How low can the lattice energy of rigid-ion ZnY₂O₄ be, over all crystal structures?

Ions are modelled as classical hard spheres with central point charges: Zn²⁺ of radius 0.6 Å, Y³⁺ of radius 0.9 Å and O²⁻ of radius 1.4 Å. Two ions that don't overlap have the energy Z_i Z_j/r, with r in Å, so the unit is e²/(4πε₀ Å), about 14.4 eV. The radii only define a model, which needn't reproduce a real compound. Bound E₀, the infimum of the Ewald energy per formula unit over all periodic arrangements with the composition ZnY₂O₄, at any density and with any cell.

Bounds are rounded outwards (lower ones down, upper ones up), and the separate crystals' energies up. Gaps come from the printed bounds, as does the final percentage saved, which is rounded up.

Onsager spreads each charge over its ion's surface. By Newton's theorem no pair energy changes, and the total with the self-energies Z²/(2R) is a nonnegative field energy. So E₀ ≥ −(4/0.6 + 18/0.9 + 16/1.4)/2 ≈ −(6.6667 + 20 + 11.4286)/2 ≥ −19.05. Shells of like sign may overlap, since that only lowers their repulsion. So the cations' shells can grow by δ if the anions' shrink by δ. The best δ solves 4/(0.6 + δ)² + 18/(0.9 + δ)² = 16/(1.4 − δ)², and δ = 0.38 gives E₀ ≥ −(4/0.98 + 18/1.28 + 16/1.02)/2 ≈ −(4.0816 + 14.0625 + 15.6863)/2 ≥ −16.92.

The contact distances are Zn–Zn 1.2, Zn–Y 1.5, Zn–O 2, Y–Y 1.8, Y–O 2.3, O–O 2.8, and the radius ratios are 0.43 and 0.64. Each structure type (or its antitype) below has its free parameters tuned within a range and is shrunk until ions touch. Only the nearest shells are listed.
type | O around Zn | O around Y | touching, to 0.5% | volume (Å³) | E, at most
spinel | 4 at 2.02, 12 at 3.83 | 6 at 2.30, 8 at 3.98–4.01 | Y–O | 98.5 | −13.958
K₂NiF₄ (c/a = 2.83) | 6 at 2.00–2.01, 16 at 4.48 | 1 at 2.30, 4 at 2.42 | Zn–O, Y–O | 90.9 | −13.654
The first is Fd-3m (origin choice 1) with a = 9.237, Zn at (0, 0, 0), Y at (5/8, 5/8, 5/8), O at (0.376, 0.376, 0.376). Separate crystals, ZnO (rock salt type, −3.495) + Y₂O₃ (corundum type, −10.881), give −14.376, which is lower.
The spinel type lies 2.962 above the better smearing bound. No shells overlap in it, so all of that is field energy.

More generally, replace each pair energy by a smooth h_ij(r) that is no larger beyond contact. If the matrix of Fourier transforms ĥ_ij(k) is positive semidefinite, the sum of h over all pairs and self-pairs is a sum of squares over k, so E₀ ≥ −[h_ZnZn(0) + 2h_YY(0) + 4h_OO(0)]/2. A semidefinite program takes h_ij as a Gaussian-smoothed pair energy plus a polynomial in r² times a Gaussian, and interval arithmetic verifies it. Its dual is the relaxed optimum, a set of neighbour shells (uncertified, and counted only above 0.02 neighbours) that no crystal need have. Gaps are relative to the best lattice energy found.
method | O touching Zn | O touching Y | h_ZnZn(0), h_YY(0), h_OO(0) | lower bound | gap | seconds (per Gaussian width)
ionic radii | – | – | 6.667, 10.000, 2.857 | −19.05 | 33% | –
shifted radii | – | – | 4.082, 7.031, 3.922 | −16.92 | 18% | –
degree 3 | 9.69 | 9.04 | 3.738, 6.198, 3.710 | −15.49 | 7.7% | 1.5
degree 7 | 6.75 | 8.54 | 3.1993, 5.7345, 3.8522 | −15.039 | 4.6% | 1.8
degree 15 | 6.61 | 8.46 | 3.167, 5.705, 3.856 | −15.001 | 4.3% | 3.2
degree 23 | 6.61 | 8.46 | 3.168, 5.706, 3.855 | −15.000 | 4.3% | 6.5
So −15.000 ≤ E₀ ≤ −14.376.

nearest shells | relaxed optimum | spinel type
Zn around Zn | 1.64 at 2.70, 2.78 at 4.11 | 4 at 4.00, 12 at 6.53
Y around Zn | 8.79 at 3.03, 5.29 at 4.45 | 12 at 3.83, 16 at 6.00
O around Zn | 6.61 at 2.00, 6.34 at 3.54 | 4 at 2.02, 12 at 3.83
Y around Y | 8.39 at 3.36, 5.98 at 4.78 | 6 at 3.27, 12 at 5.66
O around Y | 8.46 at 2.30, 7.47 at 3.91 | 6 at 2.30, 8 at 3.98–4.01
O around O | 10.7 at 2.80, 16.8 at 4.30 | 12 at 3.24–3.29, 6 at 4.60–4.64
Without the hard cores between like charges, the bound falls to −15.109, and the optimum has O–O pairs at 2.69.

So forming ZnY₂O₄ from the separate crystals above can save at most 4.4% of their lattice energy.